Do the charges −1, −1.1 and 3/2 bind at masses 1, 0.9 and 4?

In the 3D continuum (ħ = 1), three particles with masses 1, 0.9 and 4 and charges −1, −1.1 and 3/2 have
H = p₁²/2 + 5p₂²/9 + p₃²/8 + 1.1/r₁₂ − 3/(2r₁₃) − 1.65/r₂₃.
E is the bottom of the spectrum at zero total momentum.

Final and intermediate bounds are rounded outwards (lower ones down, upper ones up), with their coefficients rounded in the safe direction and the masses around a fixed centre up. Percentages come from the printed numbers.

1. The threshold. The atom 13 has reduced mass 0.8 and energy −0.9 and the atom 23 has reduced mass 36/49 and energy −9801/9800, so binding means E < −9801/9800 ≈ −1.0001. Far away, particle 1 feels −0.4/r, which guarantees some binding but not how much.

2. One exponential. Any state's mean energy bounds E from above. Put r₁₂ = x + y, r₁₃ = x + z, r₂₃ = y + z, with volume r₁₂r₁₃r₂₃ dx dy dz. For the weight exp(−αx − βy − γz), let Π = αβγ. In units of 1/Π³, the overlap (the integral of 1) is 2(α + β + γ)(αβ + αγ + βγ) − 4Π, and the integral of 1/r₁₂ is 2α²β² + (α + β + γ)Π. By parts, ψ = e^(−F) has ⟨p²⟩ = ⟨∇²F⟩/2. Between two exponentials with exponents a, b and a′, b′ at a particle, its p² gives (a + b)(a′ + b′) − (ab′ + a′b)(1 − cos θ), with θ the angle there, and the integral of 1 − cos θ₁ is 4α²(β + γ). Take ψ = exp(r₁₂/2 − 7r₁₃/2 − 4r₂₃).
ψ² has (α, β, γ) = (6, 7, 15), Π = 630 and overlap 2·28·237 − 4·630 = 10752. 1/r₁₂ gives 2·42² + 17640 = 21168, 1/r₁₃ gives 2·90² + 17640 = 33840 and 1/r₂₃ gives 2·105² + 17640 = 39690.
Then p₁² gives −(1/2)·21168 + (7/2)·33840 = 107856, p₂² gives −(1/2)·21168 + 4·39690 = 148176 and p₃² gives (7/2)·33840 + 4·39690 = 277200. The kinetic energy is (1/2)·107856 + (5/9)·148176 + (1/8)·277200 = 170898 and the net attraction is −1.1·21168 + (3/2)·33840 + 1.65·39690 = 92963.7.
Multiplying the exponents by λ gives ⟨H⟩ ≤ 15.8946λ² − 8.64617λ. At λ ≈ 0.2720, E ≤ −8.64617²/(4·15.8946) ≤ −1.1758. That is 17.6% below −9801/9800.

3. Two exponentials. Take ψ = φ + 2χ/3, with φ = exp(r₁₂ − 8r₁₃ − 5r₂₃) and χ = exp(−3r₁₃ − 8r₂₃).
φ² has (α, β, γ) = (14, 8, 26), Π = 2912 and overlap 2·48·684 − 4·2912 = 54016. 1/r₁₂ gives 2·112² + 139776 = 164864, 1/r₁₃ gives 2·364² + 139776 = 404768 and 1/r₂₃ gives 2·208² + 139776 = 226304.
Then p₁² gives −164864 + 8·404768 = 3073280, p₂² gives −164864 + 5·226304 = 966656 and p₃² gives 8·404768 + 5·226304 = 4369664. The kinetic energy is (1/2)·3073280 + (5/9)·966656 + (1/8)·4369664 = 23578912/9 and the net attraction is −1.1·164864 + (3/2)·404768 + 1.65·226304 = 799203.2.
φχ has (α, β, γ) = (10, 12, 24), Π = 2880 and overlap 2·46·648 − 4·2880 = 48096. 1/r₁₂ gives 2·120² + 132480 = 161280, 1/r₁₃ gives 2·240² + 132480 = 247680 and 1/r₂₃ gives 2·288² + 132480 = 298368. The three 1 − cos θ give 14400, 19584 and 50688.
Then p₁² gives 21·48096 + 3·14400 = 1053216, p₂² gives 32·48096 + 8·19584 = 1695744 and p₃² gives 143·48096 − 79·50688 = 2873376. The kinetic energy is (1/2)·1053216 + (5/9)·1695744 + (1/8)·2873376 = 1827860 and the net attraction is −1.1·161280 + (3/2)·247680 + 1.65·298368 = 686419.2.
χ² has (α, β, γ) = (6, 16, 22), Π = 2112 and overlap 2·44·580 − 4·2112 = 42592. 1/r₁₂ gives 2·96² + 92928 = 111360, 1/r₁₃ gives 2·132² + 92928 = 127776 and 1/r₂₃ gives 2·352² + 92928 = 340736.
Then p₁² gives 3·127776 = 383328, p₂² gives 8·340736 = 2725888 and p₃² gives 3·127776 + 8·340736 = 3109216. The kinetic energy is (1/2)·383328 + (5/9)·2725888 + (1/8)·3109216 = 18852284/9 and the net attraction is −1.1·111360 + (3/2)·127776 + 1.65·340736 = 631382.4.
Relative to φ², the other two have the weights (4/3)·(91/90)³ ≈ 1.378273 and (4/9)·(91/66)³ ≈ 1.164957. The sums are about 169923.3 for the norm, 7579403 for the kinetic energy and 2480810 for the attraction.
Multiplying the exponents by λ gives ⟨H⟩ ≤ 44.6049λ² − 14.5995λ. At λ ≈ 0.1637, E ≤ −14.5995²/(4·44.6049) ≤ −1.1946.

4. Bazley's lower bound. Dropping p₃²/8 leaves the masses 1 and 0.9 around a fixed centre. Without 1.1/r₁₂ the ground state is exp(−3r₁₃/2 − 1.485r₂₃), at −9/8 − 1.225125 = −2.350125, and the next level is 27/32 higher. The bare ground state has ⟨r₁₂⟩ = 3/3 + 3/2.97 − (3·(3/2)² + 7·(3/2)·1.485 + 3·1.485²)/(2·2.985³) ≤ 1.466, so by Cauchy–Schwarz 1.1/r₁₂ is at least 1.1/1.466 times its projector. That lifts this one state and leaves the next level where it is.
E ≥ −2.350125 + min(1.1/1.466, 27/32) ≥ −1.5998.

Result: −1.5998 ≤ E ≤ −1.1946. The system is bound by at least 1.1946 − 9801/9800 ≥ 0.1944, or about 19.4% of the atom's binding energy. A large basis gives −1.2039 (uncertified), so the proof finds about 95% of the binding.
Step 3's state has ⟨1/r₁₂⟩ ≤ 0.498, ⟨1/r₁₃⟩ ≈ 0.862 and ⟨1/r₂₃⟩ ≈ 0.997. So it stays below −9801/9800 while the coefficient of 1/r₁₂ is under 1.1 + 0.1944/0.498 ≥ 1.49.

Second case. Three particles with masses 1, 0.9 and 4 and charges −1, −1.2 and 3/2 have
H = p₁²/2 + 5p₂²/9 + p₃²/8 + 1.2/r₁₂ − 3/(2r₁₃) − 1.8/r₂₃.

1. The threshold. The atom 13 has reduced mass 0.8 and energy −0.9 and the atom 23 has reduced mass 36/49 and energy −1458/1225, so binding means E < −1458/1225 ≈ −1.1902. Far away, particle 1 feels −0.3/r, which guarantees some binding but not how much.

2. One exponential. Take ψ = exp(r₁₂/2 − 3r₁₃ − 9r₂₃/2).
ψ² has (α, β, γ) = (5, 8, 15), Π = 600 and overlap 2·28·235 − 4·600 = 10760. 1/r₁₂ gives 2·40² + 16800 = 20000, 1/r₁₃ gives 2·75² + 16800 = 28050 and 1/r₂₃ gives 2·120² + 16800 = 45600.
Then p₁² gives −(1/2)·20000 + 3·28050 = 74150, p₂² gives −(1/2)·20000 + (9/2)·45600 = 195200 and p₃² gives 3·28050 + (9/2)·45600 = 289350. The kinetic energy is (1/2)·74150 + (5/9)·195200 + (1/8)·289350 = 6540775/36 and the net attraction is −1.2·20000 + (3/2)·28050 + 1.8·45600 = 100155.
Multiplying the exponents by λ gives ⟨H⟩ ≤ 16.8856λ² − 9.30808λ. At λ ≈ 0.2756, E ≤ −9.30808²/(4·16.8856) ≤ −1.2827. That is 7.8% below −1458/1225.

3. Two exponentials. Take ψ = φ + χ, with φ = exp(r₁₂ − 6r₁₃ − 4r₂₃) and χ = exp(−2r₁₃ − 6r₂₃).
φ² has (α, β, γ) = (10, 6, 20), Π = 1200 and overlap 2·36·380 − 4·1200 = 22560. 1/r₁₂ gives 2·60² + 43200 = 50400, 1/r₁₃ gives 2·200² + 43200 = 123200 and 1/r₂₃ gives 2·120² + 43200 = 72000.
Then p₁² gives −50400 + 6·123200 = 688800, p₂² gives −50400 + 4·72000 = 237600 and p₃² gives 6·123200 + 4·72000 = 1027200. The kinetic energy is (1/2)·688800 + (5/9)·237600 + (1/8)·1027200 = 604800 and the net attraction is −1.2·50400 + (3/2)·123200 + 1.8·72000 = 253920.
φχ has (α, β, γ) = (7, 9, 18), Π = 1134 and overlap 2·34·351 − 4·1134 = 19332. 1/r₁₂ gives 2·63² + 38556 = 46494, 1/r₁₃ gives 2·126² + 38556 = 70308 and 1/r₂₃ gives 2·162² + 38556 = 91044. The three 1 − cos θ give 5292, 8100 and 20736.
Then p₁² gives 10·19332 + 2·5292 = 203904, p₂² gives 18·19332 + 6·8100 = 396576 and p₃² gives 80·19332 − 44·20736 = 634176. The kinetic energy is (1/2)·203904 + (5/9)·396576 + (1/8)·634176 = 401544 and the net attraction is −1.2·46494 + (3/2)·70308 + 1.8·91044 = 213548.4.
χ² has (α, β, γ) = (4, 12, 16), Π = 768 and overlap 2·32·304 − 4·768 = 16384. 1/r₁₂ gives 2·48² + 24576 = 29184, 1/r₁₃ gives 2·64² + 24576 = 32768 and 1/r₂₃ gives 2·192² + 24576 = 98304.
Then p₁² gives 2·32768 = 65536, p₂² gives 6·98304 = 589824 and p₃² gives 2·32768 + 6·98304 = 655360. The kinetic energy is (1/2)·65536 + (5/9)·589824 + (1/8)·655360 = 442368 and the net attraction is −1.2·29184 + (3/2)·32768 + 1.8·98304 = 191078.4.
Relative to φ², the other two have the weights 2·(200/189)³ ≈ 2.369925 and (25/16)³ ≈ 3.814697. The sums are about 130875.4 for the norm, 3243929 for the kinetic energy and 1488920 for the attraction.
Multiplying the exponents by λ gives ⟨H⟩ ≤ 24.7864λ² − 11.3766λ. At λ ≈ 0.2295, E ≤ −11.3766²/(4·24.7864) ≤ −1.3054.

4. Bazley's lower bound. Since p₃² = (p₁ + p₂)² = −p₁²/8 + p₂²/9 + (8/9)((9/8)p₁ + p₂)², the kinetic energy is at least that of masses 1.04 and 0.879 around a fixed centre. Without 1.2/r₁₂ the ground state is exp(−1.56r₁₃ − 1.5822r₂₃), at −1.17 − 1.42398 = −2.59398, and the next level is 0.8775 higher. The bare ground state has ⟨r₁₂⟩ = 3/3.12 + 3/3.1644 − (3·1.56² + 7·1.56·1.5822 + 3·1.5822²)/(2·3.1422³) ≤ 1.393, so by Cauchy–Schwarz 1.2/r₁₂ is at least 1.2/1.393 times its projector.
E ≥ −2.59398 + min(1.2/1.393, 0.8775) ≥ −1.7326.

Result: −1.7326 ≤ E ≤ −1.3054. The system is bound by at least 1.3054 − 1458/1225 ≥ 0.1151, or about 9.7% of the atom's binding energy. A large basis gives −1.3142 (uncertified), so the proof finds about 93% of the binding.
Step 3's state has ⟨1/r₁₂⟩ ≤ 0.477, ⟨1/r₁₃⟩ ≈ 0.727 and ⟨1/r₂₃⟩ ≈ 1.16. So it stays below −1458/1225 while the coefficient of 1/r₁₂ is under 1.2 + 0.1151/0.477 ≥ 1.44.